17 + 6 unequal charges on the sphere S² with the Coulomb repulsion 1/r

23 classical particles lie on the unit sphere in ℝ³: 17 of kind A with charge q = 1 and 6 of kind B with charge q = 6. A pair at chord distance r has the energy qq′ times 1/r. Enclose the lowest total energy E₀.

Bounds are rounded outwards (lower ones down, upper ones up). Unless stated otherwise, gaps come from the printed bounds.

With t = x·y = 1 − r²/2, two unit charges have f(t) = 1/(2 − 2t)^(1/2). The zonal polynomials of S² are P₁ = t, P₂ = (3t² − 1)/2, P₃ = (5t³ − 3t)/2, P₄ = (35t⁴ − 30t² + 3)/8, … By the addition theorem, Σ_ij z_i z_j P_k(t_ij) ≥ 0 for any weights z.

First take z = q. Then any h = Σ c_k P_k ≤ f with c₁, c₂, … ≥ 0 gives E₀ ≥ [2809c₀ − 233h(1)]/2, as Σq = 53 and Σq² = 233. That is the Delsarte–Yudin problem for M = 2809/233 ≈ 12.056 equal particles. If their low multipoles vanished, a particle's partners would have Σ t^j = M⟨t^j⟩ − 1, with the uniform average ⟨t^j⟩, that is −1, 3.0186, −1, 1.4112, −1, 0.7223, … The best h of degree m touches f at the nodes t of their Gauss or Radau rule, with weights w, and proves 116.5 Σ w f. The table uses the unrounded t and w.
m | t (w) | f(t) | lower bound
1 | −0.090 (11.06) | 0.6771 | 872
2 | −1 (2.68), 0.201 (8.37) | 0.5000, 0.7909 | 927.8
3 | −0.640 (5.17), 0.392 (5.89) | 0.5522, 0.9066 | 954.3
4 | −1 (1.01), −0.445 (5.03), 0.449 (5.01) | 0.5000, 0.5882, 0.9526 | 960.0
5 | −0.991 (1.06), −0.441 (5), 0.450 (5) | 0.5011, 0.5891, 0.9533 | 960.0

A single h touches f at the same t for all pairs, whatever their charges. Instead give pairs of the kinds a and b their own h_ab = c_ab + Σ G_k[a, b] P_k ≤ f. If the matrices G_k are positive semidefinite, each multipole term T_k = ½ Σ_ij q_i q_j G_k[a_i, a_j] P_k(t_ij) is nonnegative, and E is a constant plus Σ_pairs qq′(f − h_ab) + Σ T_k. A certificate of degree 4, checked in interval arithmetic, is
h_AA = 0.85089 + 0.6413 P₁ + 0.4389 P₂ + 0.2905 P₃ + 0.142 P₄
h_AB = 0.84027 + 0.5515 P₁ + 0.3138 P₂ + 0.1466 P₃ + 0.044 P₄
h_BB = 0.81249 + 0.4743 P₁ + 0.2244 P₂ + 0.0763 P₃ + 0.0137 P₄
The G_k pass an exact positivity test, with determinants 1.6×10⁻⁵, 1.9×10⁻⁵, 0.00067, 9.4×10⁻⁶. The constant is qq′c_ab for each pair, less ½q² Σ_k G_k[a, a] for each particle:
E₀ ≥ 136 × 0.85089 + 612 × 0.84027 + 540 × 0.81249 − 8.5 × 1.5127 − 108 × 0.7887 = 970.67333.

Semidefinite programs give the best certificates. The middle columns are the dual optimum's nearest shell with at least 0.05 partners, as t (partners), and are uncertified.
degree | A around A | A around B | B around B | lower bound | seconds
1 | 0.044 (16) | −0.055 (17) | −0.164 (5) | 873 | 0.05
2 | 0.388 (13.34) | 0.25 (12.09) | 0.083 (4.03) | 931.0 | 0.07
4 | 0.73 (7.39) | 0.511 (6.75) | 0.238 (3.07) | 970.72 | 0.2
6 | 0.816 (4.04) | 0.561 (7.02) | 0.21 (2.8) | 977.02 | 0.2
8 | 0.839 (2.32) | 0.608 (7.08) | 0.24 (1.47) | 979.510 | 0.2
13 | 0.837 (2.12) | 0.619 (6.87) | 0.241 (1.2) | 979.859 | 0.4
22 | 0.838 (2.12) | 0.619 (6.85) | 0.237 (1.25) | 979.865 | 0.8

The best of 800 numerical descents (point group C1) has its nearest pairs in these ranges (up to four in a row).
pairs | t (partners) | energy of all such pairs
A around A | 0.88 to 0.8 (2.71), 0.57 to 0.32 (2.47), 0.15 to −0.32 (5.53), −0.38 to −0.85 (4.47) | 117.1444
A around B | 0.66 to 0.51 (5.83), 0.28 to 0.0001 (4), −0.07 (0.17), −0.27 to −0.64 (3.83) | 496.1792
B around B | 0.32 to 0.3 (1.33), 0.22 (0.33), −0.09 to −0.22 (1.67), −0.56 to −0.61 (0.67) | 367.0701
So 979.865 ≤ E₀ ≤ 980.394. Relative to the correlation energy (the 307.6 saved over random positions), the gap is 6.6% with a single h of degree 5, and with matrices 35% at degree 1, 16% at 2, 3.1% at 4, 1.1% at 6, 0.29% at 8, 0.17% at 13 and 0.17% at 22.

From unrounded values, the last gap comes from f − h on AB pairs (23%), f − h on BB pairs (19%), f − h on AA pairs (10%), T₁ (9%) and other terms, each no larger (39% in all). In the degree-22 certificate, the top eigenvectors of G₁, G₂, …, times the charges, weight a B 4.83, 3.78, 2.62, 1.45, 0.35, −0.59, −1.25, −1.5 times as much as an A, against the charge ratio 6.